A ground-state bootstrap for a spin-½ chain with XX, XZ, ZX and YY terms

Each site n ∈ ℤ has a spin ½, with Pauli matrices Xₙ, Yₙ, Zₙ, and

H = Σₙ [−XₙXₙ₊₁ + 1.5 (XₙZₙ₊₁ + ZₙXₙ₊₁) − YₙYₙ₊₁].

Without a trial state, bound ⟨YₙYₙ₊₁⟩ and the energy per site, e, in every translation-invariant ground state.

Bounds are rounded outwards (lower ones down, upper ones up). Widths and percentages come from the printed bounds.

A ground state is stationary and no local operator A can lower its energy, so ⟨[H, A]⟩ = 0 and ⟨A†[H, A]⟩ ≥ 0. Here

[H, Xₙ] = 2i(1.5Xₙ₋₁Yₙ + Yₙ₋₁Zₙ + 1.5YₙXₙ₊₁ + ZₙYₙ₊₁),
[H, Yₙ] = 2i(−1.5Xₙ₋₁Xₙ − Xₙ₋₁Zₙ + 1.5Zₙ₋₁Zₙ − 1.5XₙXₙ₊₁ − ZₙXₙ₊₁ + 1.5ZₙZₙ₊₁),
[H, Zₙ] = 2i(Xₙ₋₁Yₙ − Yₙ₋₁Xₙ − 1.5Zₙ₋₁Yₙ − XₙYₙ₊₁ + YₙXₙ₊₁ − 1.5YₙZₙ₊₁).

A semidefinite program over locally translation-invariant density matrices on three spins gives only ⟨YₙYₙ₊₁⟩ ≥ −1. Each line adds one equation, or the real part of one inequality, rescaled and with its strings translated to the origin. It was picked for its gain and brevity, from up to 12 violated ones tried at that step. Its value at the previous optimum and the program's new bound follow. Any last steps that gained almost nothing are left out.
- A = 2X₂ − iX₁Y₂ − iY₁Z₂: ⟨4X₁X₂ − 17X₁Z₂ + 15Y₁Y₂ + Z₁X₂ − 3X₁X₃ − 4Y₁Y₃ − 2Z₁X₃ + 3Z₁Z₃⟩ ≥ 10 (was −19.00), and now ⟨YₙYₙ₊₁⟩ ≥ −0.216.
- A = 2X₁ − iY₁X₂ − iZ₁Y₂: ⟨4X₁X₂ + X₁Z₂ + 15Y₁Y₂ − 17Z₁X₂ − 3X₁X₃ − 2X₁Z₃ − 4Y₁Y₃ + 3Z₁Z₃⟩ ≥ 10 (was −9.57), and now ⟨YₙYₙ₊₁⟩ ≥ −0.062.
- A = X₂ − 2Z₂ − iZ₁Y₂: ⟨2X₁X₂ − 3X₁Z₂ + 12Y₁Y₂ − 10Z₁X₂ − 6Z₁Z₂ + Z₁X₃ − 6Z₁Z₃⟩ ≥ 6 (was −1.47), and now ⟨YₙYₙ₊₁⟩ ≥ 0.076.
- A = 2X₂ − iX₁Y₂: ⟨4X₁X₂ − 21X₁Z₂ + 20Y₁Y₂ − 7Z₁X₂ − 12X₁X₃⟩ ≥ 12 (was 9.49), and now ⟨YₙYₙ₊₁⟩ ≥ 0.090.

Starting afresh from ⟨YₙYₙ₊₁⟩ ≤ 1:
- A = Y₁ + 2Y₂ + 2iX₁X₂: ⟨10X₁X₂ − 33X₁Z₂ − 10Y₁Y₂ − 33Z₁X₂ − 4Z₁Z₂ − 18X₁X₃⟩ ≥ 18 (was −10.00), and now ⟨YₙYₙ₊₁⟩ ≤ 0.899.

Starting afresh from e ≤ 2.084:
- A = Y₁ + iX₁X₂ + iZ₁X₂: ⟨7X₁X₂ − 7X₁Z₂ + Y₁Y₂ − 10Z₁X₂ − 5X₁X₃ + 3Z₁X₃⟩ ≥ 5 (was −17.60), and now e ≤ 0.390.
- A = X₂ − iY₁Z₂ − iZ₁Y₂: ⟨4X₁X₂ − 15X₁Z₂ + 12Y₁Y₂ − 9Z₁X₂ − 4Z₁Z₂ + 8X₁X₃ − 6X₁Z₃ − 4Y₁Y₃ − 12Z₁X₃⟩ ≥ 4 (was −19.14), and now e ≤ −0.404.
- A = 2X₂ − iX₁Y₂ − iY₁Z₂: ⟨4X₁X₂ − 17X₁Z₂ + 15Y₁Y₂ + Z₁X₂ − 3X₁X₃ − 4Y₁Y₃ − 2Z₁X₃ + 3Z₁Z₃⟩ ≥ 10 (was 0.66), and now e ≤ −0.477.

The state may be averaged over complex conjugation and over the Pauli strings that commute with H, which settles many equations. With the remaining ones that fit the window (for single strings A within it), and the inequalities of all A on k adjacent spins, the bounds are as follows. Widths are those of e, relative to the estimate |e| ≈ 2.56914 from the trial state below.

spins | k | equations | ⟨YₙYₙ₊₁⟩ | e | width / |e| | time
3 | 2 | 1 | 0.199 to 0.836 | −2.844 to −1.387 | 57% | 0.07 s
4 | 3 | 14 | 0.339 to 0.651 | −2.844 to −1.988 | 33% | 0.2 s
5 | 3 | 40 | 0.382 to 0.583 | −2.675 to −2.024 | 25% | 0.4 s
6 | 3 | 200 | 0.386 to 0.574 | −2.675 to −2.142 | 21% | 7 s

A matrix-product state of bond dimension 32 has ⟨YₙYₙ₊₁⟩ = 0.4359 and proves e ≤ −2.56914. On six spins:

conditions | ⟨YₙYₙ₊₁⟩
equations only | −0.812 to 0.795
equations, k = 1 | −0.370 to 0.795
equations, k = 2 | 0.249 to 0.629
equations, k = 3 | 0.386 to 0.574
e ≤ −2.56914 only | 0.313 to 0.681
equations, k = 3, e ≤ −2.56914 | 0.407 to 0.537

The interval from commutators, of width 0.188, is 2.0 times narrower than the one from the trial energy, of width 0.368. On six spins positivity alone gives e ≥ −2.675, and commutators add nothing to these digits. Without a trial state, the best bounds are 0.386 ≤ ⟨YₙYₙ₊₁⟩ ≤ 0.574 and −2.675 ≤ e ≤ −2.142. They come from the first table's row for six spins. The programs' certificates are not printed.